Ground-state bootstrap of a loop of three Josephson junctions

Superconducting islands 1 and 2 and the ground, 0, are joined by the junctions 1–0 (area 2), 1–2 (flux phase π/2) and 2–0 (area 0.5). A junction of the default area, 1, has capacitance C and Josephson energy 2, in units of e²/2C. H = 4nᵀc⁻¹n + V, where c is the capacitance matrix in units of C, nⱼ = −i ∂/∂φⱼ counts Cooper pairs, with no cut-off, and
  V = −4 cos φ₁ − cos φ₂ + 2 sin(φ₁ − φ₂).
Bound the ground energy E₀ on both sides.

Bounds, including derived ones, are rounded outwards (lower ones down, upper ones up). Gaps and growth factors come from the printed numbers.

Here c = [3, −1; −1, 1.5], so the charging energy is (12n₁² + 16n₁n₂ + 24n₂²)/7. For an angle θ, write i[H, θ] = 2κm with [θ, m] = i, and V′ = i[m, V]. The stationarity of m sin tθ is the recursion 2κt⟨m cos tθ m⟩ = ⟨V′ sin tθ⟩ − ½κt³⟨cos tθ⟩. For instance, at t = 1:
  θ = φ₁: κ = 12/7, m = (3n₁ + 2n₂)/3, V′ = (12 sin φ₁ + 2 sin φ₂ + 2 cos(φ₁ − φ₂))/3
    ⟨m cos θ m⟩ = (42 − 18⟨cos φ₁⟩ + 7⟨sin φ₂⟩ − 42⟨cos 2φ₁⟩ − 7⟨cos(φ₁ + φ₂)⟩ + 7⟨cos(φ₁ − φ₂)⟩ + 7⟨sin(2φ₁ − φ₂)⟩)/72
  θ = φ₁ − φ₂: κ = 20/7, m = 0.2n₁ − 0.8n₂, V′ = 0.8 sin φ₁ − 0.8 sin φ₂ + 2 cos(φ₁ − φ₂)
    ⟨m cos θ m⟩ = 0.07⟨cos φ₁⟩ + 0.07⟨cos φ₂⟩ − 0.25⟨cos(φ₁ − φ₂)⟩ − 0.07⟨cos(2φ₁ − φ₂)⟩ − 0.07⟨cos(φ₁ − 2φ₂)⟩ + 0.175⟨sin(2φ₁ − 2φ₂)⟩
  θ = φ₂: κ = 24/7, m = (n₁ + 3n₂)/3, V′ = (4 sin φ₁ + 3 sin φ₂ − 4 cos(φ₁ − φ₂))/3
    ⟨m cos θ m⟩ = (21 − 28⟨sin φ₁⟩ − 72⟨cos φ₂⟩ − 28⟨cos(φ₁ + φ₂)⟩ + 28⟨cos(φ₁ − φ₂)⟩ − 21⟨cos 2φ₂⟩ + 28⟨sin(φ₁ − 2φ₂)⟩)/288

For a real periodic F, H is the local energy ε = (H exp F)/exp F plus a positive form in the operators ∂ⱼ − ∂ⱼF. Take
  F = 0.8 cos φ₁ + 0.2 cos φ₂ − 0.4 sin(φ₁ − φ₂)
  ∂₁F = −0.8 sin φ₁ − 0.4 cos(φ₁ − φ₂)
  ∂₂F = −0.2 sin φ₂ + 0.4 cos(φ₁ − φ₂)
  ε = (−148 − 460 cos φ₁ + 32 sin φ₁ − 55 cos φ₂ − 32 sin φ₂ + 96 cos 2φ₁ + 32 cos(φ₁ + φ₂) − 32 cos(φ₁ − φ₂) + 150 sin(φ₁ − φ₂) + 12 cos 2φ₂ − 32 sin(2φ₁ − φ₂) − 32 sin(φ₁ − 2φ₂) − 40 cos(2φ₁ − 2φ₂))/175
A sum of squares proves ε ≥ −3.66, so E₀ ≥ −3.66. With more harmonics,
  F = 1.17 cos φ₁ + 0.17 cos φ₂ − 0.06 cos 2φ₁ − 0.48 sin(φ₁ − φ₂) − 0.01 sin(φ₁ − 2φ₂) + 0.02 cos(2φ₁ − 2φ₂)
  ε = (−54852 − 61376 cos φ₁ + 6456 sin φ₁ − 15464 cos φ₂ − 11232 sin φ₂ + 26667 cos 2φ₁ + 7956 cos(φ₁ + φ₂) + 1152 sin(φ₁ + φ₂) − 7956 cos(φ₁ − φ₂) + 20420 sin(φ₁ − φ₂) + 1830 cos 2φ₂ + 234 sin 2φ₂ − 8424 cos 3φ₁ − 816 cos(2φ₁ + φ₂) + 272 cos(2φ₁ − φ₂) − 11232 sin(2φ₁ − φ₂) − 24 sin(φ₁ + 2φ₂) − 936 cos(φ₁ − 2φ₂) − 10328 sin(φ₁ − 2φ₂) + 432 cos 4φ₁ + 1152 sin(3φ₁ − φ₂) − 3520 cos(2φ₁ − 2φ₂) + 234 sin(2φ₁ − 2φ₂) − 340 sin(φ₁ − 3φ₂) + 936 cos(3φ₁ − 2φ₂) − 24 sin(3φ₁ − 2φ₂) − 320 cos(2φ₁ − 3φ₂) − 96 cos(4φ₁ − 2φ₂) − 1920 sin(3φ₁ − 3φ₂) − 19 cos(2φ₁ − 4φ₂) − 72 sin(3φ₁ − 4φ₂) + 80 cos(4φ₁ − 4φ₂))/35000
Now ε ≥ −3.41, so E₀ ≥ −3.41.

At level L, an operator O combines products of up to L of V's exponentials, and of up to L − 1 with one nⱼ. Every state has ⟨O†O⟩ ≥ 0, and the ground state is stationary and has ⟨O†[H, O]⟩ ≥ 0 too. The least and greatest ⟨H⟩ that they allow bound E₀, by exactly checked semidefinite duals. The gap is from the lower bound to the best trial energy, relative to the energy gained from V, −E₀ ≈ 3.01.

L | operators | lower, from ⟨O†O⟩ alone | lower | upper | gap | seconds
1 | 9 | −3.41 | −3.28 | none | 0.089 | 0.07
2 | 33 | −3.044 | −3.0154 | −2.17 | 0.0014 | 1

Trial states give E₀ ≤ −2.73 (a product state) and E₀ ≤ −3.0111 (all |nⱼ| ≤ 15). With constraints left out at level 2:

restriction | lower | distance from the best trial energy grows by
no exponential multiplies an nⱼ | −3.074 | ×15
only multiples of one term's angle | −3.0170 | ×1.4
⟨O†[H, O]⟩ ≥ 0 only at level 1, stationarity kept | −3.041 | ×7.0
no new operator uses φ₁ | −3.058 | ×11
no new operator uses φ₁ − φ₂ | −3.037 | ×6.0

The constraints bound other means too. The last two columns are uncertified.

mean of | certified at level 2, with ⟨H⟩ ≤ the trial energy | an optimum of ⟨O†O⟩ ≥ 0 at level 1 | product state
cos φ₁ | [0.7600, 0.7676] | 0.77 | 0.78
sin(φ₁ − φ₂) | [−0.534, −0.499] | −0.57 | −0.31
cos φ₂ | [0.259, 0.275] | 0.29 | 0.28
n₁² | [0.574, 0.600] | 0.47 | 0.52
n₁n₂ | [−0.156, −0.132] | −0.12 | 0 within 10⁻⁴
cos(φ₁ − φ₂) | [0.200, 0.216] | 0.23 | 0.18
n₂² | [0.180, 0.212] | 0.16 | 0.12

With a flux phase of 0 on junction 1–2 instead, level 2 and a trial state put E₀ in [−3.3848, −3.3797], lower by at least 0.364. With a flux phase of π on junction 1–2 instead, level 2 and a trial state put E₀ in [−2.5318, −2.5285], higher by at least 0.479. Second-order perturbation theory gives −5.51, which is provably too low. The harmonic approximation min V + ½Σω, with min V ≈ −6.328 and ω ≈ 3.54, 3.92, gives −2.598, which is provably too high.